Closed-form bounds for a C₂₃H₁₅ radical with five hexagons in the Hubbard model

The molecule is C₂₃H₁₅, with the SMILES [CH2]c1cc2cccc3ccc4cc(-c5ccccc5)cc1c4c32. Its 23 carbons, numbered in that order, have one π orbital each, and the 27 bonds are 1–2–…–19, 20–21–22–23, 2–21, 4–23, 8–23, 11–22, 13–20 and 14–19. The Hamiltonian is H = −t Σ hᵢⱼ + U Σ nᵢ↑nᵢ↓, where hᵢⱼ = Σσ (c†ᵢσ cⱼσ + h.c.) hops along a bond. Here t = 1 and U = 6, so energies are in units of t.

We bracket E₀, the lowest energy of this finite lattice model with 23 π electrons, from the bond graph and its spectrum. Working figures are rounded, while bounds come from interval arithmetic.

Bounds are rounded outwards (lower ones down, upper ones up), and working figures to the nearest. Gaps and percentages come from the printed bounds, and a percentage after “at least” is rounded down.

The graph is bipartite, with the 12 atoms 1, 3, 5, 7, 9, 11, 13, 15, 17, 19, 21 and 23 on one sublattice and 11 on the other, so by Lieb's theorem the ground state has spin 1/2. Its adjacency matrix A has one zero eigenvalue, and the others are ±x, where y = x² solves y¹¹ − 27y¹⁰ + 311y⁹ − … − 351 = 0. So x = 2.56975, 2.22201, 1.94798, 1.88218, 1.49798, 1.28317, 1.13262, 1.07604, 1, 0.70508 and 0.54178. Dropping the repulsion gives E₀ ≥ −2Σx ≥ −31.718.

Langer and Mattis's bound splits H − 34.5 by spin, into two copies of Tσ + 1.5Σsᵢ(nᵢσ − ½), where Tσ is one spin's hopping and sᵢ = 2nᵢ,−σ − 1 = ±1 is conserved. With s the diagonal matrix of those signs, each is at least −½tr√(A² + 2.25 − 1.5(As + sA)). Changing sign on one sublattice reverses only the last term, so by concavity it can be dropped:
E₀ ≥ 34.5 − tr√(A² + 2.25) ≈ 34.5 − 2(2.9755 + 2.6809 + 2.4586 + 2.4068 + 2.1199 + 1.9740 + 1.8796 + 1.8460 + 1.8028 + 1.6574 + 1.5948) − 1.5 = −13.7926, and the certified bound is E₀ ≥ −13.793.

Counting closed walks avoids the eigenvalues. From tr A² = 54, Jensen's inequality gives E₀ ≥ 34.5 − 23√(54/23 + 2.25) ≥ −14.818. The graph has 27 bonds, 40 two-bond paths, 59 three-bond paths, nine three-armed stars and five 6-cycles, so tr A⁴ = 2×27 + 4×40 = 214 and tr A⁶ = 2×27 + 12×40 + 6×59 + 12×9 + 12×5 = 1056. The Gauss rule with these moments of y = x² has nodes at the roots of 1003y² − 6366y + 5614, 1.05835 and 5.28861, with weights 15.98910 and 7.01090. It can only overestimate √(y + 2.25), whose fourth derivative is negative, so E₀ ≥ −13.832, which recovers 96% of the 1.025 that Jensen lost.

For upper bounds, let the two spins fill the negative levels of −A with opposite staggered potentials ±Δ. At Δ = 2.6, with ω = √(x² + Δ²), each eigenvalue ±x contributes −x²/ω to the hopping energy and Δ/ω to the total staggered moment.

x | eigenvalues | ω | x²/ω | Δ/ω
2.56975 | 2 | 3.65563 | 1.80642 | 0.71123
2.22201 | 2 | 3.42014 | 1.44360 | 0.76020
1.94798 | 2 | 3.24879 | 1.16801 | 0.80030
1.88218 | 2 | 3.20977 | 1.10369 | 0.81003
1.49798 | 2 | 3.00066 | 0.74782 | 0.86648
1.28317 | 2 | 2.89940 | 0.56788 | 0.89674
1.13262 | 2 | 2.83599 | 0.45234 | 0.91679
1.07604 | 2 | 2.81387 | 0.41148 | 0.92399
1.00000 | 2 | 2.78568 | 0.35898 | 0.93334
0.70508 | 2 | 2.69391 | 0.18454 | 0.96514
0.54178 | 2 | 2.65585 | 0.11052 | 0.97897
0.00000 | 1 | 2.60000 | 0.00000 | 1.00000

The hopping energy is −16.71056, and the moment per atom is m = 0.875062. Each atom's double occupancy is (1 − mᵢ²)/4, and uneven moments only lower the total, so this spin-density wave's repulsion is at most 34.5(1 − m²) ≈ 8.08219, and E₀ ≤ −8.628. A self-consistent unrestricted determinant reaches −8.653, with |n↑ − n↓| = 0.95 (1), 0.89 (3, 5, 6, 7, 9, 10, 12, 15, 16, 17, 18, 19, 20), 0.85 (22, 23) and 0.84 (2, 4, 8, 11, 13, 14, 21) on the atoms in brackets.

A product of singlets puts the six-electron ground state on the hexagons {4, 5, 6, 7, 8, 23}, {11, 12, 13, 20, 21, 22} and {14, 15, 16, 17, 18, 19} (at most −2.6485 each) and the two-electron one on 2–3 and 9–10 (3 − √13 = −0.6056 each), and leaves one electron on atom 1. The other seven bonds average to zero, so E₀ ≤ −9.156.

With the product of singlets, −13.793 ≤ E₀ ≤ −9.156, a gap of 51% of that state's binding energy from separate atoms. A matrix-product state of bond dimension 200 reaches −10.874, so at least 37% of that gap is on the upper side. Redoing the closed-form constructions at other U gives:

U | E₀ ≥ | ≤ spin-density wave | ≤ product of singlets | gap to the best of these
0.5 | −29.114 | −28.847 | −25.356 | 0.93%
1 | −26.794 | −25.984 | −22.926 | 3.1%
2 | −22.910 | −20.328 | −18.700 | 13%
4 | −17.397 | −12.356 | −12.662 | 37%
8 | −11.315 | −6.587 | −7.088 | 60%
16 | −6.386 | −3.353 | −3.673 | 74%